Cutting a benzenoid C₃₀H₁₈ dication of seven rings into fragments: lower bounds in the Hubbard model

The neutral parent is C₃₀H₁₈, with the SMILES c1ccc2c(c1)ccc1ccc3ccc4ccc5ccc6ccccc6c5c4c3c12. Its 30 carbons, numbered in that order, have one π orbital each, and the 36 bonds are 1–2–3–4–5–6, 7–8–…–30, 1–6, 4–30, 5–7, 9–30, 12–29, 15–28, 18–27 and 21–26. The Hamiltonian is H = −t Σ hᵢⱼ + U Σ nᵢ↑nᵢ↓, where hᵢⱼ = Σσ (c†ᵢσ cⱼσ + h.c.) hops along a bond. Here t = 1 and U = 12, so energies are in units of t.

We bound E₀, the lowest energy of this finite lattice model with 28 π electrons, using interacting pieces of at most six atoms.

Bounds are rounded outwards (lower ones down, upper ones up). Gaps and percentages come from the printed numbers.

From above, the best determinant found, with Sᶻ = 1, gives −8.316 and a matrix-product state of bond dimension 300 gives E₀ ≤ −11.759, with a hopping energy of −18.3. For a lower bound, put xᵢ = nᵢ − 1 and qᵢ = xᵢ²/2. Since Σxᵢ = −2, the on-site terms equal 12Σqᵢ − 12, and any multiple μ(Σxᵢ + 2) can be subtracted. If H is cut into pieces, E₀ is at least the sum of their lowest eigenvalues, each taken over all electron numbers N and spins S (Anderson's bound).

Start with the hexagons. Each term is shared equally among those of the seven pieces that contain it. Here μ = −4.2, which leaves a constant of −3.6. Like pieces share a row.

piece | how many | N, S | energy ≥
−(h₁₂ + h₁₆ + h₂₃ + h₃₄ + h₅₆) − 0.5h₄₅ + 12(q₁ + q₂ + q₃ + q₆) + 6(q₄ + q₅) + 4.2(x₁ + x₂ + x₃ + x₆) + 2.1(x₄ + x₅) | 2 | 6, 0 | −1.514
−0.5(h₄₅ + h₉,₃₀) − (h₄,₃₀ + h₅₇ + h₇₈ + h₈₉) + 6(q₄ + q₅ + q₉ + q₃₀) + 12(q₇ + q₈) + 2.1(x₄ + x₅ + x₉ + x₃₀) + 4.2(x₇ + x₈) | 5 | 6, 0 | −1.710

So E₀ ≥ −3.6 − 2×1.514 − 5×1.710 = −15.178. The pieces' ground states disagree: ⟨h₄₅⟩ is 0.23 in {4, 5, 7, 8, 9, 30} but 0.28 in {1, 2, 3, 4, 5, 6} (the symmetry-averaged trial state has 0.51), and ⟨q₄⟩ is 0.029 in {1, 2, 3, 4, 5, 6} but 0.046 in {4, 5, 7, 8, 9, 30} (the trial state has 0.071). Moving a little of a term to the piece where it contributes the higher energy raises the sum.

The next table tunes the shares, then adds a free-electron piece that spans the whole graph (its minimum is −Σ|one-electron levels|), and then lets overlapping pieces trade terms Sᵢ·Sⱼ, xᵢxⱼ and longer hops that cancel in the sum. Each entry has its own tuned μ.

pieces | how many | atoms in each | equal | tuned | free piece | trades | gap/hopping energy | seconds
bonds | 36 | 2 | −27.38 | −27.28 | −26.34 | −26.34 | 80% | 5.7
stars (an atom and its neighbours) | 30 | 3–4 | −17.55 | −15.80 | −15.80 | −15.77 | 22% | 9.2
connected triples | 54 | 3 | −19.38 | −18.07 | −18.07 | −18.02 | 34% | 14
hexagons | 7 | 6 | −14.91 | −14.89 | −14.89 | −14.89 | 17% | 21
connected sets of four | 95 | 4 | −18.55 | −15.25 | −15.25 | −15.10 | 18% | 160
bonds with all their neighbours | 36 | 4–6 | −16.76 | −14.54 | −14.54 | −14.34 | 14% | 100

For the bonds with all their neighbours, the three steps remove 44%, 0% and 4% of the equal shares' gap.

Here is a whole certificate on the hexagons, with the shares from the column “tuned” rounded. Here μ = −4.4, which leaves a constant of −3.2. Copies are images under the twofold symmetry of H. A piece's slack is its mean in the symmetry-averaged trial state less its bound.

piece | copies | N, S | energy ≥ | slack
−(h₁₂ + h₁₆ + h₂₃ + h₃₄ + h₅₆) − 0.5h₄₅ + 12(q₁ + q₂ + q₃ + q₆) + 5.5q₄ + 6q₅ + 4.4(x₁ + x₂ + x₃ + x₆) + 1.9x₄ + 2.3x₅ | 2 | 5, 1/2 | −1.588 | 0.276
−0.5(h₄₅ + h₉,₃₀) − (h₄,₃₀ + h₅₇ + h₇₈ + h₈₉) + 6.5q₄ + 6(q₅ + q₉ + q₃₀) + 12(q₇ + q₈) + 2.5x₄ + 2.1x₅ + 4.4(x₇ + x₈) + 2.2(x₉ + x₃₀) | 2 | 5, 1/2 | −1.710 | 0.527
−(h₉,₁₀ + h₁₀,₁₁ + h₁₁,₁₂ + h₂₉,₃₀) − 0.5(h₉,₃₀ + h₁₂,₂₉) + 6(q₉ + q₁₂ + q₂₉ + q₃₀) + 12(q₁₀ + q₁₁) + 2.2(x₉ + x₁₂ + x₂₉ + x₃₀) + 4.4(x₁₀ + x₁₁) | 2 | 5, 1/2 | −1.741 | 0.554
−(h₁₂,₁₃ + h₁₃,₁₄ + h₁₄,₁₅ + h₂₈,₂₉) − 0.5(h₁₂,₂₉ + h₁₅,₂₈) + 6(q₁₂ + q₁₅ + q₂₈ + q₂₉) + 12(q₁₃ + q₁₄) + 2.2(x₁₂ + x₁₅ + x₂₈ + x₂₉) + 4.4(x₁₃ + x₁₄) | 1 | 5, 1/2 | −1.741 | 0.546

So E₀ ≥ −3.2 − 2×1.588 − 2×1.710 − 2×1.741 − 1.741 = −15.019. The slacks of all copies add up to 3.260, which is this certificate's gap, and 34% of that lies in the piece on {9, 10, 11, 12, 29, 30} and its image. The best entry in the table of all the cuts gives −14.34 ≤ E₀ ≤ −11.759.